The order of the low levels of H₆⁴⁺ (pentagonal pyramid, R = 2 bohr)

Two electrons move in the continuum around fixed nuclei: H(1) is the apex of a pentagonal pyramid with every edge R, and H(2), H(3), H(4), H(5) and H(6) go round its base, where R = 2. In atomic units Ĥ = h₁ + h₂ + 1/r₁₂, with h = −∇²/2 − 1/r_H(1) − 1/r_H(2) − 1/r_H(3) − 1/r_H(4) − 1/r_H(5) − 1/r_H(6). Energies omit the nuclear repulsion, 10·1/2 + 5·1/3.236 ≈ 6.545. The point group is C5v, with H(1) at (0, 0, 0.88) and H(2) at (1.70, 0, −0.18) and the others placed by symmetry. Levels are numbered 1¹A₁, 2¹A₁, … in each sector. How much of their order can be proved?

Bounds are rounded outwards (lower ones down, upper ones up). Gaps come from the printed numbers.

The states of h below −0.88 are counted by the eigenvalues above 1 of its Birman–Schwinger kernel. Expanding that in 1224 Sturmians, with a bound on the rest, shows that eigenvalue number 27 is at most 0.964, so there are only 26: 8×a₁ + 5×e₁ + 4×e₂. Gaussian orbitals |i⟩ approximate those, and 2×e₁ + 2×a₁ + e₂ more allow for correlation. Bounds on their residuals prove h ≥ Σ eᵢ|i⟩⟨i| − 0.88(1 − P), where P projects on all 34. These are the main ones used below, with their radius about the centre of charge, their mean inverse distance from each kind of centre (which shows where they sit) and their e:

orbital | √⟨r²⟩ | ⟨1/r_H(1)⟩ | ⟨1/r_H(2)⟩ | e
1a₁ | 1.44 | 0.93 | 0.58 | −3.1823
1e₁ | 1.89 | 0.55 | 0.60 | −2.5587
2a₁ | 1.85 | 0.96 | 0.50 | −2.2635
1e₂ | 2.23 | 0.46 | 0.58 | −1.9526
3a₁ | 2.4 | 0.55 | 0.46 | −1.8122
2e₁ | 2.6 | 0.48 | 0.41 | −1.5405
4a₁ | 2.8 | 0.45 | 0.38 | −1.5125
3e₁ | 3.5 | 0.36 | 0.35 | −1.3273

Without repulsion a configuration has its bare energy, the sum of its e. A state with an electron outside P is only known to lie above −3.1823 − 0.88 = −4.0623, a ceiling on every bound from these orbitals. Bazley's projection restores part of the repulsion: by Cauchy–Schwarz, 1/r₁₂ is at least the operator that is (Q r₁₂ Q)⁻¹ on a set Q of configurations and 0 elsewhere, so that replacement lowers every level. Here Q holds all 1156 products, and the true Ĥ in the same space gives upper bounds (40 s). Each gap is relative to the level's distance below the one-electron ion at −3.182.

level | leading configuration (uncertified) | its bare energy | lower | upper | gap
1¹A₁ | (1a₁)² 95% | −3.1823 − 3.1823 = −6.3646 | −5.765 | −5.743 | 0.86%
1³E₁ | 1a₁ 1e₁ 98% | −3.1823 − 2.5587 = −5.7410 | −5.320 | −5.312 | 0.38%
1¹E₁ | 1a₁ 1e₁ 95% | −3.1823 − 2.5587 = −5.7410 | −5.152 | −5.121 | 1.6%
1³A₁ | 1a₁ 2a₁ 98% | −3.1823 − 2.2635 = −5.4458 | −4.995 | −4.985 | 0.55%
2¹A₁ | 1a₁ 2a₁ 86% | −3.1823 − 2.2635 = −5.4458 | −4.860 | −4.828 | 1.9%
1¹E₂ | 1a₁ 1e₂ 51% | −3.1823 − 1.9526 = −5.1349 | −4.784 | −4.777 | 0.44%
1³E₂ | 1a₁ 1e₂ 98% | −3.1823 − 1.9526 = −5.1349 | −4.716 | −4.698 | 1.2%
1³A₂ | (1e₁)² 98% | −2.5587 − 2.5587 = −5.1174 | −4.695 | −4.685 | 0.67%
3¹A₁ | (1e₁)² 62% | −2.5587 − 2.5587 = −5.1174 | −4.610 | −4.577 | 2.4%
2³A₁ | 1a₁ 3a₁ 97% | −3.1823 − 1.8122 = −4.9945 | −4.591 | −4.576 | 1.1%
2¹E₂ | (1e₁)² 48% | −2.5587 − 2.5587 = −5.1174 | −4.543 | −4.493 | 3.8%
4¹A₁ | 1a₁ 3a₁ 66% | −3.1823 − 1.8122 = −4.9945 | −4.494 | −4.451 | 3.4%
2¹E₁ | 1e₁ 2a₁ 58% | −2.5587 − 2.2635 = −4.8222 | −4.416 | −4.408 | 0.65%
2³E₁ | 1e₁ 2a₁ 95% | −2.5587 − 2.2635 = −4.8222 | −4.404 | −4.393 | 0.91%
3³E₁ | 1a₁ 2e₁ 94% | −3.1823 − 1.5405 = −4.7228 | −4.339 | −4.327 | 1.0%
3³A₁ | 1a₁ 4a₁ 96% | −3.1823 − 1.5125 = −4.6948 | −4.335 | −4.324 | 0.96%
5¹A₁ | 1a₁ 4a₁ 85% | −3.1823 − 1.5125 = −4.6948 | −4.322 | −4.300 | 2.0%
3¹E₁ | 1a₁ 2e₁ 51% | −3.1823 − 1.5405 = −4.7228 | −4.270 | −4.244 | 2.4%
4³E₁ | 1a₁ 3e₁ 97% | −3.1823 − 1.3273 = −4.5096 | −4.205 | −4.186 | 1.9%
2³E₂ | 1e₁ 1e₂ 86% | −2.5587 − 1.9526 = −4.5113 | −4.197 | −4.190 | 0.69%
4¹E₁ | 1a₁ 3e₁ 80% | −3.1823 − 1.3273 = −4.5096 | −4.193 | −4.167 | 2.6%

The same calculation puts every other level at −4.125 or above, so exactly 5·1 + 6·2 + 4·3 + 6·6 = 65 states lie lower, counting each level's spin and spatial degeneracy. The proved order is 1¹A₁ < 1³E₁ < 1¹E₁ < 1³A₁ < 2¹A₁ < 1¹E₂ < 1³E₂ < 1³A₂ < {3¹A₁, 2³A₁} < {2¹E₂, 4¹A₁} < 2¹E₁ < 2³E₁ < {3³E₁, 3³A₁} < 5¹A₁ < 3¹E₁ < {4³E₁, 2³E₂, 4¹E₁}, with overlapping enclosures in braces. Repulsion puts 5¹A₁ below 3¹E₁, although 1a₁ 4a₁ starts 0.0280 above 1a₁ 2e₁.

Separate Temple–Lehmann bounds with correlated Gaussians narrow 1¹A₁ to [−5.746701, −5.746531], 1³E₁ to [−5.313627, −5.313221] and 1¹E₁ to [−5.128449, −5.127610].

Where one configuration makes up at least half of both a triplet and a singlet of the same symmetry, the best of these enclosures test Hund's rule. The means are those of the pure configuration in each spin:

configuration | levels | ⟨r₁₂⟩ | ⟨1/r₁₂⟩ | singlet − triplet | lower level
1a₁ 1e₁ | 1³E₁, 1¹E₁ | 2.55, 1.87 | 0.444, 0.685 | [0.184772, 0.186017] | triplet
1a₁ 2a₁ | 1³A₁, 2¹A₁ | 2.38, 1.93 | 0.477, 0.710 | [0.125, 0.167] | triplet
1a₁ 1e₂ | 1³E₂, 1¹E₂ | 2.52, 2.44 | 0.451, 0.536 | [−0.086, −0.061] | singlet
1a₁ 3a₁ | 2³A₁, 4¹A₁ | 2.63, 2.47 | 0.439, 0.565 | [0.082, 0.140] | triplet
1e₁ 2a₁ | 2³E₁, 2¹E₁ | 2.59, 2.36 | 0.445, 0.535 | [−0.023, −0.004] | singlet
1a₁ 2e₁ | 3³E₁, 3¹E₁ | 2.78, 2.73 | 0.417, 0.465 | [0.057, 0.095] | triplet
1a₁ 4a₁ | 3³A₁, 5¹A₁ | 2.97, 2.93 | 0.389, 0.432 | [0.002, 0.035] | triplet
1a₁ 3e₁ | 4³E₁, 4¹E₁ | 3.53, 3.50 | 0.337, 0.379 | [−0.007, 0.038] | undecided